31 electrons in a three-dimensional parabolic dot

N = 31 electrons have H = Σ½(pᵢ² + rᵢ²) + ΣV(rᵢⱼ) on ℝ³, in oscillator units, with V = 0.5/r for each of 465 pair distances r. This is Hooke's atom with ω = 4 in atomic units. E is the ground-state energy.

Bounds are rounded outwards (lower ones down, upper ones up), and the constants in the Onsager bound in the safe direction. Gaps come from the printed numbers.

Filling shells gives 2 × 1.5 + 6 × 2.5 + 12 × 3.5 + 11 × 4.5 = 109.5 for V = 0, of which 108 is internal. Keeping fractions x of the internal kinetic energy and y of the trap leaves 108√(xy).

Tangent: convexity in r² gives 1/r ≥ 3/(2 × 3.15) − r²/(2 × 3.15³). Over 465 pairs that uses 31 × 0.5/3.15³ = 0.49591 of the trap, so E ≥ 1.5 + 108√0.50409 + 348.75/3.15, at least 188.89.

Pairs: give them 0.1 of the kinetic energy and 0.53 of the trap, as 0.2p²/31 + 0.53r²/62 + 0.5/r each. Its levels are certified to be at least 0.2564 if even and 0.2578 if odd, and the Young diagram [2¹⁵,1] allows the most even pairs, (465 − 210)/2 = 127.5. So E ≥ 1.5 + 108√(0.9 × 0.47) + 127.5 × 0.2564 + 337.5 × 0.2578 ≥ 191.44. Giving them everything, as Hall and Post do, yields 175.42.

Onsager: centre a countercharge 31 on the centre of mass, ρ = 0, filling a ball of radius 3.1. Its potential is at least 46.5(1 − ρ²/28.83)/3.1, and its self-energy is 576.6/3.1. Spreading each electron in a ball of radius 3.1/∛31 costs at most 0.9∛31/3.1. As field energy is positive, ΣV + 0.52030 × ½Σρᵢ² ≥ 0.5 × (279.000 − 28.273) up to rounding, so E ≥ 1.5 + 108√0.47970 + 125.363, at least 201.66.

From above, average the C(20, 11) determinants of least quanta at internal frequency Ω. By relative quanta q, with 1/r in units of √(Ω/2π):
q | pairs | ⟨1/r⟩ | product
0 | 23333/608 | 2 | 76.753
1 | 104913/608 | 4/3 | 230.072
2 | 17781/304 | 7/6 | 68.238
3 | 40575/304 | 1 | 133.470
4 | 16125/608 | 11/12 | 24.311
5 | 20097/608 | 5/6 | 27.545
6 | 385/152 | 25/32 | 1.979
The sum is 562.368, so the energy is 1.5 + 54(Ω + 1/Ω) + 112.176√Ω, and Ω = 0.66 gives E ≤ 210.10.

Relative to the shift 210.10 − 109.5, the gaps are 21% for the tangent, 19% for pairs and 8.4% for Onsager, so 201.66 ≤ E ≤ 210.10.

For other N:
N | free | tangent point | tangent bound | radius | Onsager | Ω | upper
15 | 42.5 | 2.7 | 62.92 | 2.65 | 65.10 | 0.75 | 68.42
30 | 105 | 3.15 | 179.71 | 3.05 | 191.58 | 0.67 | 199.68
32 | 114 | 3.2 | 198.22 | 3.1 | 211.94 | 0.66 | 220.68
62 | 271 | 3.75 | 552.71 | 3.6 | 607.44 | 0.57 | 627.22